Two-electron density-matrix bounds for singlet YF at 3.3 Å, (10e, 10o)

The bond is stretched from 1.94 to 3.3 Å. H is the Coulomb Hamiltonian of 10 electrons in the 10 natural orbitals of a ¹A₁ CASSCF/def2-SVP (core potential on Y) solution, with 5 inner orbitals (3 a₁, 1 b₁, 1 b₂) kept full. This finite model is defined by its integrals in double precision, and its lower bounds say nothing about the continuum.

Orbitals (C2v labels; outer means beyond the valence shells):
1 (a₁): F 2sσ
2 (b₁), 3 (b₂): F 2pπ
4 (a₁): F 2pσ
5 (a₁): Y 5sσ
6 (a₂): Y 4dδ
7 (a₁): outer F pσ
8 (b₁), 9 (b₂): outer F pπ
10 (a₁): outer F sσ

The determinant Φ with occupations |2222200000⟩ lies at −137.1080 hartree. E is H's lowest singlet eigenvalue, in millihartree (mEh) from there, and −E will be called the correlation energy. How closely does each positivity condition bound E, and what does it forbid?

Energy bounds are rounded outwards (lower ones down, upper ones up). The gaps and percentages that follow come from the printed numbers, and are rounded down where marked ≥.

⟨H⟩ is linear in the one- and two-electron density matrices (the moments), so its minimum under conditions that every state obeys is a lower bound, here certified in interval arithmetic. The minimizing moments are called the optimum. With annihilators a, occupations n = a†a and their total N, ⟨B†B⟩ ≥ 0 for any linear combination B of monomials aa (D), a†a† (Q) or a†a (G). For aaa (T1) or a†aa (T2), the three-electron terms cancel in ⟨B†B + BB†⟩ ≥ 0. The moments are spin-invariant, and obey the sum rules ⟨X(N − 10)⟩ = ⟨XS_z⟩ = 0 for X = 1 or a†a. So the 10 electrons form 15 singlet and 30 triplet pairs, as do the 10 holes. The 755 distinct moments fill blocks of these sizes.
operators | A₁ | A₂ | B₁ | B₂
D, Q, spin 0 | 22 | 9 | 12 | 12
D, Q, spin 1 | 12 | 9 | 12 | 12
G, spin 0 | 34 | 18 | 24 | 24
G, spin 1 | 34 | 18 | 24 | 24
T1, spin 1/2 | 93 | 73 | 82 | 82
T1, spin 3/2 | 24 | 32 | 32 | 32
T2, spin 1/2 | 284 | 220 | 248 | 248
T2, spin 3/2 | 117 | 105 | 114 | 114

H couples Φ by V = 25 mEh to a function with occupations |2222020000⟩ that lies Δ = 103 above it, so those two alone reach about Δ/2 − √(V² + Δ²/4) = −5.7. Full CI (4,984 ¹A₁ functions) gives a state Ψ with the leading weights |2222200000⟩ 0.912, |2222020000⟩ 0.049, |2121201100⟩ 0.0053, |2211201010⟩ 0.0053, |2220202000⟩ 0.0049, |2112200110⟩ 0.0043 and occupations 1.990, 1.980, 1.980, 1.973, 1.896, 0.103, 0.027, 0.020, 0.020, 0.011. Ψ proves E ≤ −145.381 and is numerically exact, so a lower bound's gap to that is its own slack. Among cheaper upper bounds, CISD (102 functions) gives −135.0, CISDT (530 functions) gives −135.7 and CISDTQ (1,712 functions) gives −144.78.

In the ladder, Pauli caps each spin orbital at one electron. An eigenvalue is the least value of a condition's mean square over B with coefficients of norm 1, and the last column has those below −10⁻⁵ of the next two conditions, at each optimum.
conditions | E ≥ | gap | gap over −E | seconds | eigenvalues
D | −9450 | 9304.619 | 6400% | 0.7 | Q −4.0, G −20
D+Pauli | −7521 | 7375.619 | 5073% | 0.6 | Q −1.0, G −6.0
DQ | −1877 | 1731.619 | 1191% | 0.7 | G −2.5, T1 −0.50
DG | −195.7 | 50.319 | 35% | 0.9 | Q −0.19, T1 −0.18
DQG | −160.34 | 14.959 | 10% | 1.2 | T1 −0.021, T2 −0.012
DQG+T1 | −149.85 | 4.469 | 3.1% | 3.3 | T2 −0.0012
DQG+T2 | −145.852 | 0.471 | 0.32% | 15 | T1 −0.00024
DQG+T1+T2 | −145.772 | 0.391 | 0.27% | 18 | –

D alone lets orbital 5 [Y 5sσ] hold 4.89 electrons, and Pauli closes 21% of the D gap.

The D+Pauli optimum violates Q, for example on orbital 6 [Y 4dδ]. For B = a†₆↑a†₆↓, B†B = (1−n₆↑)(1−n₆↓) = 1 − n₆↑ − n₆↓ + n₆↑n₆↓ has the mean 0.948 in Ψ, but −1.000 in that optimum. In all, Q closes 77% of the D+Pauli gap. Imposing this inequality alone gives E ≥ −7054, or 8.3% of the gain from Q.

The DQ optimum violates G, for example on orbitals 1 [F 2sσ], 6 [Y 4dδ] and 10 [outer F sσ]. Take B₁ = a†₆↑a₁↓ and B₂ = a†₆↑a₁₀↓.
rounded mean of | Ψ | DQ
B₁†B₁ = n₁↓(1−n₆↑) = n₁↓ − n₁↓n₆↑ | 0.943 | 0.139
B₂†B₂ = (1−n₆↑)n₁₀↓ = n₁₀↓ − n₆↑n₁₀↓ | 0.005 | 0.089
B₁†B₂ = (1 − n₆↑)a†₁↓a₁₀↓ | 0.000 | −0.330
In the last column the cross term's size exceeds the Cauchy–Schwarz limit √(0.139×0.089) = 0.111. For B = B₁ + B₂, ⟨B†B⟩ = 0.139 + 0.089 − 2×0.330 = −0.432, against 0.948 in Ψ. In all, G closes 99.1% of the DQ gap. Imposing this 2×2 block alone gains next to nothing. All of G on these 3 orbitals gives E ≥ −1843, or 2.0% of the gain from G.

The DG optimum violates Q, for example on orbitals 5 [Y 5sσ] and 6 [Y 4dδ]. Take B₁ = a†₆↑a†₆↓ and B₂ = a†₅↑a†₅↓.
rounded mean of | Ψ | DG
B₁†B₁ = (1−n₆↑)(1−n₆↓) = 1 − n₆↑ − n₆↓ + n₆↑n₆↓ | 0.948 | 0.474
B₂†B₂ = (1−n₅↑)(1−n₅↓) = 1 − n₅↑ − n₅↓ + n₅↑n₅↓ | 0.051 | 0.081
B₁†B₂ = a₆↓a₆↑a†₅↑a†₅↓ = a†₅↑a†₅↓a₆↓a₆↑ | −0.221 | −0.294
For B = B₁ + 2B₂, the last column gives ⟨B†B⟩ = 0.474 + 4×0.081 − 4×0.294 = −0.378, against 0.268 in Ψ. In all, Q closes 70% of the DG gap. Imposing this 2×2 block alone gives E ≥ −194.1, or 4.5% of the gain from Q. All of Q on these 2 orbitals gives E ≥ −191.8, or 11% of that gain.

The DQG optimum violates T1, for example on orbitals 5 [Y 5sσ] and 6 [Y 4dδ]. For B = a₆↓a₆↑a₅↑ (braces are anticommutators), {B†, B} = n₅↑n₆↑n₆↓ + (1−n₅↑)(1−n₆↑)(1−n₆↓) = 1 − n₅↑ − n₆↑ − n₆↓ + n₅↑n₆↑ + n₅↑n₆↓ + n₆↑n₆↓ has the rounded mean 0.000 in Ψ, but −0.019 in that optimum. In all, T1 closes 70% of the DQG gap. Imposing this inequality alone gives E ≥ −158.30, or 19% of the gain from T1. All of T1 on these 2 orbitals gives E ≥ −158.30, or 19% of that gain.

The DQG optimum violates T2, for example on orbitals 4 [F 2pσ], 5 [Y 5sσ] and 6 [Y 4dδ]. For B = a†₄↓a₆↑a₅↑, {B†, B} = (1−n₄↓)n₅↑n₆↑ + n₄↓(1−n₅↑)(1−n₆↑) = n₄↓ − n₄↓n₅↑ − n₄↓n₆↑ + n₅↑n₆↑ has the rounded mean 0.000 in Ψ, but −0.009 in that optimum. In all, T2 closes 97% of the DQG gap. Imposing this inequality alone gives E ≥ −159.42, or 6.4% of the gain from T2. All of T2 on these 3 orbitals gives E ≥ −159.04, or 9.0% of that gain.

The DQG+T1 optimum violates T2, for example on orbitals 1 [F 2sσ], 5 [Y 5sσ] and 6 [Y 4dδ]. Take B₁ = a†₁↓a₆↓a₅↑ and B₂ = a†₁↑a₆↑a₅↑.
rounded mean of | Ψ | DQG+T1
{B₁†, B₁} = (1−n₁↓)n₅↑n₆↓ + n₁↓(1−n₅↑)(1−n₆↓) = n₁↓ − n₁↓n₅↑ − n₁↓n₆↓ + n₅↑n₆↓ | 0.00030 | 0.00052
{B₂†, B₂} = (1−n₁↑)n₅↑n₆↑ + n₁↑(1−n₅↑)(1−n₆↑) | 0.00032 | 0.00034
{B₁†, B₂} = −[n₅↑ + (1−n₅↑)]a†₁↑a†₆↓a₆↑a₁↓ = −a†₁↑a†₆↓a₆↑a₁↓ | 0.00000 | −0.00051
In the last column the cross term's size exceeds the Cauchy–Schwarz limit √(0.00052×0.00034) = 0.00042. For B = B₁ + B₂, ⟨B†B + BB†⟩ = 0.00052 + 0.00034 − 2×0.00051 = −0.00016, against 0.00062 in Ψ. In all, T2 closes 91% of the DQG+T1 gap. Imposing this 2×2 block alone gains next to nothing. All of T2 on these 3 orbitals gains next to nothing.

The optima's moments, here and above, are uncertified. In this selection, n with no arrow counts both spins, and S is an orbital's spin.
rounded mean of | Ψ | DQG+T1+T2 | DQG+T1 | DQG | DQ
n₁ | 1.990 | 1.989 | 1.989 | 1.986 | 1.541
n₂, n₃ | 1.980 | 1.979 | 1.976 | 1.953 | 1.528
n₄ | 1.973 | 1.973 | 1.970 | 1.942 | 1.534
n₅ | 1.896 | 1.896 | 1.893 | 1.852 | 1.016
n₆ | 0.103 | 0.104 | 0.114 | 0.221 | 1.000
n₇ | 0.027 | 0.027 | 0.029 | 0.031 | 0.469
n₈, n₉ | 0.020 | 0.020 | 0.021 | 0.023 | 0.458
n₁₀ | 0.011 | 0.011 | 0.013 | 0.014 | 0.469
a†₆↑a†₆↓a₅↓a₅↑ | −0.221 | −0.221 | −0.221 | −0.221 | 0.000
a†₇↑a†₇↓a₄↓a₄↑ | −0.073 | −0.074 | −0.075 | −0.080 | −0.128
a†₈↑a†₈↓a₂↓a₂↑ | −0.054 | −0.055 | −0.056 | −0.058 | −0.042
S₄·S₇ | −0.009 | −0.009 | −0.009 | −0.007 | −0.144
S₂·S₈ | −0.009 | −0.009 | −0.009 | −0.008 | −0.221

So −145.772 ≤ E ≤ −145.381. CISD provably holds at least 135.0/160.34 ≥ 84.1% of the correlation energy by DQG, and 135.0/145.772 ≥ 92.6% by DQG+T1+T2.